From DQG towards DQG+T1+T2, one inequality at a time: hydroxyborane (H₂BOH) with B–O at 1.6 Å, (4e, 4o)

The model geometry is planar Cs, with these bond lengths in Å: B–O 1.35; B–H1 1.20; B–H2 1.21; O–H3 0.96. Angles: H1–B–O 117°, H2–B–O 121°, H3–O–B 114°. Dihedral: H1–B–O–H3 180°. From there B–O is set to 1.6 Å, the pieces moving rigidly. H is the Coulomb Hamiltonian of 4 electrons in the 4 natural orbitals of a ¹A′ CASSCF/cc-pVDZ solution, with 6 inner orbitals (6 a′) kept full. This finite model is defined by its integrals in double precision, and its lower bounds say nothing about the continuum.

Orbitals (Cs labels; main atomic weights; outer means beyond the valence shells):
1 (a″): O 2pπ
2 (a′): σ(B–O); O 2p 68%, B 2p 20%
3 (a′): σ*(B–O); B 2p 39%, B 2s 20%, O 2p 18%, non-valence 15%
4 (a″): partly outer O p

The determinant Φ with occupations |2200⟩ lies at −101.2953 hartree. E is H's lowest singlet eigenvalue, in millihartree (mEh) from there, and −E will be called the correlation energy. Starting from the DQG lower bound, how much does each short violated inequality of type T1 or T2 buy?

Energy bounds are rounded outwards (lower ones down, upper ones up). The gaps and percentages that follow come from the printed numbers.

⟨H⟩ is linear in the one- and two-electron density matrices (the moments), so its minimum under conditions that every state obeys is a lower bound, here certified in interval arithmetic. The minimizing moments are called the optimum. With annihilators a, occupations n = a†a and their total N, ⟨B†B⟩ ≥ 0 for any linear combination B of monomials aa (D), a†a† (Q) or a†a (G). For aaa (T1) or a†aa (T2), the three-electron terms cancel in ⟨B†B + BB†⟩ ≥ 0. The moments are spin-invariant, and obey the sum rules ⟨X(N − 4)⟩ = ⟨XS_z⟩ = 0 for X = 1 or a†a.

Full CI (12 ¹A′ functions) gives a state Ψ with the leading weights |2200⟩ 0.9717, |1111⟩ 0.0117, |2020⟩ 0.0086, |0202⟩ 0.0072, |0022⟩ 0.0003, |0220⟩ 0.0003 and occupations 1.973, 1.970, 0.030, 0.027. Ψ proves E ≤ −58.998 and is numerically exact, so a lower bound's gap to that is its own slack. DQG gives E ≥ −60.055, a gap of 1.8% of the correlation energy, and DQG+T1+T2 gives E ≥ −59.203 (0.35%, in 0.04 s). Each step below finds a few monomials that expose a violation in the last optimum, imposes the condition on all their combinations (a small block of its matrix), and minimizes again. Progress is given as a share of the way from DQG to DQG+T1+T2. Moments are uncertified, and those of the DQG optimum include the occupations 1.971, 1.969, 0.031, 0.029.

Step 1. The optimum violates T1 on orbitals 1 [O 2pπ], 2 [σ(B–O)], 3 [σ*(B–O)] and 4 [partly outer O p]. Take B₁ = a₄↓a₂↑a₁↑ and B₂ = a₃↑a₂↓a₂↑ (braces are anticommutators).
rounded mean of | Ψ | DQG
{B₁†, B₁} = n₁↑n₂↑n₄↓ + (1−n₁↑)(1−n₂↑)(1−n₄↓) = 1 − n₁↑ − n₂↑ − n₄↓ + n₁↑n₂↑ + n₁↑n₄↓ + n₂↑n₄↓ | 0.00367 | 0.00339
{B₂†, B₂} = n₂↑n₂↓n₃↑ + (1−n₂↑)(1−n₂↓)(1−n₃↑) | 0.00038 | −0.00007
{B₁†, B₂} = −[n₂↑ + (1−n₂↑)]a†₁↑a†₄↓a₃↑a₂↓ = −a†₁↑a†₄↓a₃↑a₂↓ | −0.00115 | −0.00112
The last column's −0.00007 for B₂ is already impossible, and the cross term makes it worse. For B = B₁ + 2B₂, ⟨B†B + BB†⟩ = 0.00339 − 4×0.00007 − 4×0.00112 = −0.00137, against 0.00059 in Ψ. Then E ≥ −60.005, up by 0.050, and 5.9% of the way.

Step 2. The optimum violates T1 on orbitals 1 [O 2pπ], 2 [σ(B–O)] and 4 [partly outer O p]. Take B₁ = a₄↓a₂↑a₁↑ and B₂ = a₄↑a₂↓a₁↑.
rounded mean of | Ψ | after step 1
{B₁†, B₁} = n₁↑n₂↑n₄↓ + (1−n₁↑)(1−n₂↑)(1−n₄↓) = 1 − n₁↑ − n₂↑ − n₄↓ + n₁↑n₂↑ + n₁↑n₄↓ + n₂↑n₄↓ | 0.00367 | 0.00344
{B₂†, B₂} = n₁↑n₂↓n₄↑ + (1−n₁↑)(1−n₂↓)(1−n₄↑) | 0.00065 | 0.00066
{B₁†, B₂} = [n₁↑ + (1−n₁↑)]a†₂↑a†₄↓a₄↑a₂↓ = a†₂↑a†₄↓a₄↑a₂↓ | 0.00155 | 0.00194
For B = B₁ − 2B₂, the last column gives ⟨B†B + BB†⟩ = 0.00344 + 4×0.00066 − 4×0.00194 = −0.00168, against 0.00007 in Ψ. Then E ≥ −59.889, up by 0.116, and 19% of the way.

Step 3. The optimum violates T1 on orbitals 1 [O 2pπ], 2 [σ(B–O)], 3 [σ*(B–O)] and 4 [partly outer O p]. Take B₁ = a₄↓a₄↑a₂↑ and B₂ = a₄↑a₃↑a₁↓.
rounded mean of | Ψ | after step 2
{B₁†, B₁} = n₂↑n₄↑n₄↓ + (1−n₂↑)(1−n₄↑)(1−n₄↓) = 1 − n₂↑ − n₄↑ − n₄↓ + n₂↑n₄↑ + n₂↑n₄↓ + n₄↑n₄↓ | 0.01587 | 0.01648
{B₂†, B₂} = n₁↓n₃↑n₄↑ + (1−n₁↓)(1−n₃↑)(1−n₄↑) | 0.00367 | 0.00373
{B₁†, B₂} = −[n₄↑ + (1−n₄↑)]a†₂↑a†₄↓a₃↑a₁↓ = −a†₂↑a†₄↓a₃↑a₁↓ | 0.00762 | 0.00800
In the last column the cross term's size exceeds the Cauchy–Schwarz limit √(0.01648×0.00373) = 0.00784. For B = B₁ − 2B₂, ⟨B†B + BB†⟩ = 0.01648 + 4×0.00373 − 4×0.00800 = −0.00060, against 0.00007 in Ψ. Then E ≥ −59.819, up by 0.070, and 28% of the way.

Step 4. The optimum violates T1 on orbitals 1 [O 2pπ], 2 [σ(B–O)], 3 [σ*(B–O)] and 4 [partly outer O p]. Take B₁ = a₄↑a₂↓a₂↑ and B₂ = a₃↑a₂↓a₁↑.
rounded mean of | Ψ | after step 3
{B₁†, B₁} = n₂↑n₂↓n₄↑ + (1−n₂↑)(1−n₂↓)(1−n₄↑) = 1 − n₂↑ − n₂↓ − n₄↑ + n₂↑n₂↓ + n₂↑n₄↑ + n₂↓n₄↑ | 0.01584 | 0.01626
{B₂†, B₂} = n₁↑n₂↓n₃↑ + (1−n₁↑)(1−n₂↓)(1−n₃↑) | 0.00744 | 0.00791
{B₁†, B₂} = [n₂↓ + (1−n₂↓)]a†₂↑a†₄↑a₃↑a₁↑ = a†₂↑a†₄↑a₃↑a₁↑ | −0.01084 | −0.01141
In the last column the cross term's size exceeds the Cauchy–Schwarz limit √(0.01626×0.00791) = 0.01134. For B = 2B₁ + 3B₂, ⟨B†B + BB†⟩ = 4×0.01626 + 9×0.00791 − 12×0.01141 = −0.00069, against 0.00024 in Ψ. Then E ≥ −59.799, up by 0.020, and 30% of the way.

Step 5. The optimum violates T1 on orbitals 1 [O 2pπ], 2 [σ(B–O)], 3 [σ*(B–O)] and 4 [partly outer O p]. Take B₁ = a₃↓a₃↑a₁↑, B₂ = a₄↑a₃↑a₂↓ and B₃ = a₃↑a₂↑a₁↓.
rounded mean of | Ψ | after step 4
{B₁†, B₁} = n₁↑n₃↑n₃↓ + (1−n₁↑)(1−n₃↑)(1−n₃↓) = 1 − n₁↑ − n₃↑ − n₃↓ + n₁↑n₃↑ + n₁↑n₃↓ + n₃↑n₃↓ | 0.01584 | 0.01637
{B₂†, B₂} = n₂↓n₃↑n₄↑ + (1−n₂↓)(1−n₃↑)(1−n₄↑) | 0.00369 | 0.00393
{B₃†, B₃} = n₁↓n₂↑n₃↑ + (1−n₁↓)(1−n₂↑)(1−n₃↑) | 0.00065 | 0.00066
{B₁†, B₂} = [n₃↑ + (1−n₃↑)]a†₁↑a†₃↓a₄↑a₂↓ = a†₁↑a†₃↓a₄↑a₂↓ | −0.00762 | −0.00803
{B₁†, B₃} = −[n₃↑ + (1−n₃↑)]a†₁↑a†₃↓a₂↑a₁↓ = −a†₁↑a†₃↓a₂↑a₁↓ | −0.00004 | −0.00018
{B₂†, B₃} = −[n₃↑ + (1−n₃↑)]a†₂↓a†₄↑a₂↑a₁↓ = −a†₂↓a†₄↑a₂↑a₁↓ | 0.00009 | 0.00029
For B = 2B₁ + 4B₂ − B₃, the last column gives ⟨B†B + BB†⟩ = 4×0.01637 + 16×0.00393 + 0.00066 − 16×0.00803 + 4×0.00018 − 8×0.00029 = −0.00106, against 0.00057 in Ψ. Then E ≥ −59.793, up by 0.006, and 31% of the way.

Step 6. The optimum violates T1 on orbitals 1 [O 2pπ], 2 [σ(B–O)], 3 [σ*(B–O)] and 4 [partly outer O p]. Take B₁ = a₂↓a₂↑a₁↑, B₂ = a₄↑a₃↓a₂↑ and B₃ = a₄↓a₄↑a₁↑.
rounded mean of | Ψ | after step 5
{B₁†, B₁} = n₁↑n₂↑n₂↓ + (1−n₁↑)(1−n₂↑)(1−n₂↓) = 1 − n₁↑ − n₂↑ − n₂↓ + n₁↑n₂↑ + n₁↑n₂↓ + n₂↑n₂↓ | 0.97199 | 0.97088
{B₂†, B₂} = n₂↑n₃↓n₄↑ + (1−n₂↑)(1−n₃↓)(1−n₄↑) | 0.00744 | 0.00789
{B₃†, B₃} = n₁↑n₄↑n₄↓ + (1−n₁↑)(1−n₄↑)(1−n₄↓) | 0.00038 | 0.00035
{B₁†, B₂} = −[n₂↑ + (1−n₂↑)]a†₁↑a†₂↓a₄↑a₃↓ = −a†₁↑a†₂↓a₄↑a₃↓ | −0.06096 | −0.06316
{B₁†, B₃} = [n₁↑ + (1−n₁↑)]a†₂↑a†₂↓a₄↓a₄↑ = a†₂↑a†₂↓a₄↓a₄↑ | −0.01127 | −0.00904
{B₂†, B₃} = −[n₄↑ + (1−n₄↑)]a†₂↑a†₃↓a₄↓a₁↑ = −a†₂↑a†₃↓a₄↓a₁↑ | 0.00164 | 0.00168
For B = B₁ + 21B₂ − 72B₃, the last column gives ⟨B†B + BB†⟩ = 0.97088 + 441×0.00789 + 5184×0.00035 − 42×0.06316 + 144×0.00904 − 3024×0.00168 = −0.16651, against 0.32615 in Ψ. Then E ≥ −59.768, up by 0.025, and 34% of the way.

Step 7. The optimum violates T1 on orbitals 1 [O 2pπ], 2 [σ(B–O)], 3 [σ*(B–O)] and 4 [partly outer O p]. Take B₁ = a₃↓a₃↑a₁↑, B₂ = a₄↑a₂↓a₂↑, B₃ = a₄↑a₃↑a₂↓ and B₄ = a₄↑a₁↓a₁↑, with {B₁†, B₂} = 0.
rounded mean of | Ψ | after step 6
{B₁†, B₁} = n₁↑n₃↑n₃↓ + (1−n₁↑)(1−n₃↑)(1−n₃↓) = 1 − n₁↑ − n₃↑ − n₃↓ + n₁↑n₃↑ + n₁↑n₃↓ + n₃↑n₃↓ | 0.01584 | 0.01624
{B₂†, B₂} = n₂↑n₂↓n₄↑ + (1−n₂↑)(1−n₂↓)(1−n₄↑) | 0.01584 | 0.01623
{B₃†, B₃} = n₂↓n₃↑n₄↑ + (1−n₂↓)(1−n₃↑)(1−n₄↑) | 0.00369 | 0.00395
{B₄†, B₄} = n₁↑n₁↓n₄↑ + (1−n₁↑)(1−n₁↓)(1−n₄↑) | 0.00038 | 0.00037
{B₁†, B₃} = [n₃↑ + (1−n₃↑)]a†₁↑a†₃↓a₄↑a₂↓ = a†₁↑a†₃↓a₄↑a₂↓ | −0.00762 | −0.00801
{B₁†, B₄} = [n₁↑ + (1−n₁↑)]a†₃↑a†₃↓a₄↑a₁↓ = a†₃↑a†₃↓a₄↑a₁↓ | −0.00002 | −0.00013
{B₂†, B₃} = −[n₂↓n₄↑ − (1−n₂↓)(1−n₄↑)]a†₂↑a₃↑ = (1 − n₂↓ − n₄↑)a†₂↑a₃↑ | 0.00031 | 0.00034
{B₂†, B₄} = [n₄↑ + (1−n₄↑)]a†₂↑a†₂↓a₁↓a₁↑ = a†₂↑a†₂↓a₁↓a₁↑ | 0.00242 | 0.00247
{B₃†, B₄} = [n₄↑ + (1−n₄↑)]a†₂↓a†₃↑a₁↓a₁↑ = a†₂↓a†₃↑a₁↓a₁↑ | 0.00005 | 0.00001
For B = 2B₁ − B₂ + 4B₃ + 5B₄, the last column gives ⟨B†B + BB†⟩ = 4×0.01624 + 0.01623 + 16×0.00395 + 25×0.00037 − 16×0.00801 − 20×0.00013 − 8×0.00034 − 10×0.00247 + 40×0.00001 = −0.00414, against 0.00074 in Ψ. Then E ≥ −59.763, up by 0.005, and 34% of the way.

Step 8. The optimum violates T1 on orbitals 1 [O 2pπ], 2 [σ(B–O)], 3 [σ*(B–O)] and 4 [partly outer O p]. Take B₁ = a₄↓a₄↑a₂↑, B₂ = a₃↑a₁↓a₁↑, B₃ = a₄↓a₃↑a₁↑ and B₄ = a₃↑a₂↓a₂↑, with {B₁†, B₂} = 0.
rounded mean of | Ψ | after step 7
{B₁†, B₁} = n₂↑n₄↑n₄↓ + (1−n₂↑)(1−n₄↑)(1−n₄↓) = 1 − n₂↑ − n₄↑ − n₄↓ + n₂↑n₄↑ + n₂↑n₄↓ + n₄↑n₄↓ | 0.015867 | 0.016230
{B₂†, B₂} = n₁↑n₁↓n₃↑ + (1−n₁↑)(1−n₁↓)(1−n₃↑) | 0.015867 | 0.016227
{B₃†, B₃} = n₁↑n₃↑n₄↓ + (1−n₁↑)(1−n₃↑)(1−n₄↓) | 0.007417 | 0.007832
{B₄†, B₄} = n₂↑n₂↓n₃↑ + (1−n₂↑)(1−n₂↓)(1−n₃↑) | 0.000376 | 0.000389
{B₁†, B₃} = [n₄↓ + (1−n₄↓)]a†₂↑a†₄↑a₃↑a₁↑ = a†₂↑a†₄↑a₃↑a₁↑ | −0.010838 | −0.011280
{B₁†, B₄} = [n₂↑ + (1−n₂↑)]a†₄↑a†₄↓a₃↑a₂↓ = a†₄↑a†₄↓a₃↑a₂↓ | −0.000082 | −0.000130
{B₂†, B₃} = −[n₁↑n₃↑ − (1−n₁↑)(1−n₃↑)]a†₁↓a₄↓ = (1 − n₁↑ − n₃↑)a†₁↓a₄↓ | −0.000081 | 0.000477
{B₂†, B₄} = [n₃↑ + (1−n₃↑)]a†₁↑a†₁↓a₂↓a₂↑ = a†₁↑a†₁↓a₂↓a₂↑ | 0.002419 | 0.002492
{B₃†, B₄} = −[n₃↑ + (1−n₃↑)]a†₁↑a†₄↓a₂↓a₂↑ = −a†₁↑a†₄↓a₂↓a₂↑ | 0.000041 | 0.000090
For B = 4B₁ − B₂ + 6B₃ + 6B₄, the last column gives ⟨B†B + BB†⟩ = 16×0.016230 + 0.016227 + 36×0.007832 + 36×0.000389 − 48×0.011280 − 48×0.000130 − 12×0.000477 − 12×0.002492 + 72×0.000090 = −0.004965, against 0.001023 in Ψ. Then E ≥ −59.760, up by 0.003, and 35% of the way.

Some later steps, taken in the same way:
step | type | the block's lowest eigenvalue | E ≥ | of the way | gap over −E
10 | T1 | −0.000030 | −59.754 | 35% | 1.3%
15 | T1 | −0.000028 | −59.733 | 38% | 1.2%
20 | T1 | −0.000002 | −59.729 | 38% | 1.2%
28 | T1 | −0.000006 | −59.724 | 39% | 1.2%

At step 10, withdrawing the block of step 1, 2, 3, 4, 5, 6, 7 or 8 would cost under 0.001, 0.026, 0.004, under 0.001, 0.002, 0.031, 0.004 or 0.003 mEh. After step 28 the search finds nothing more to add. After step 28, the whole matrices still have an eigenvalue of −0.00002 in T1 and −0.00049 in T2.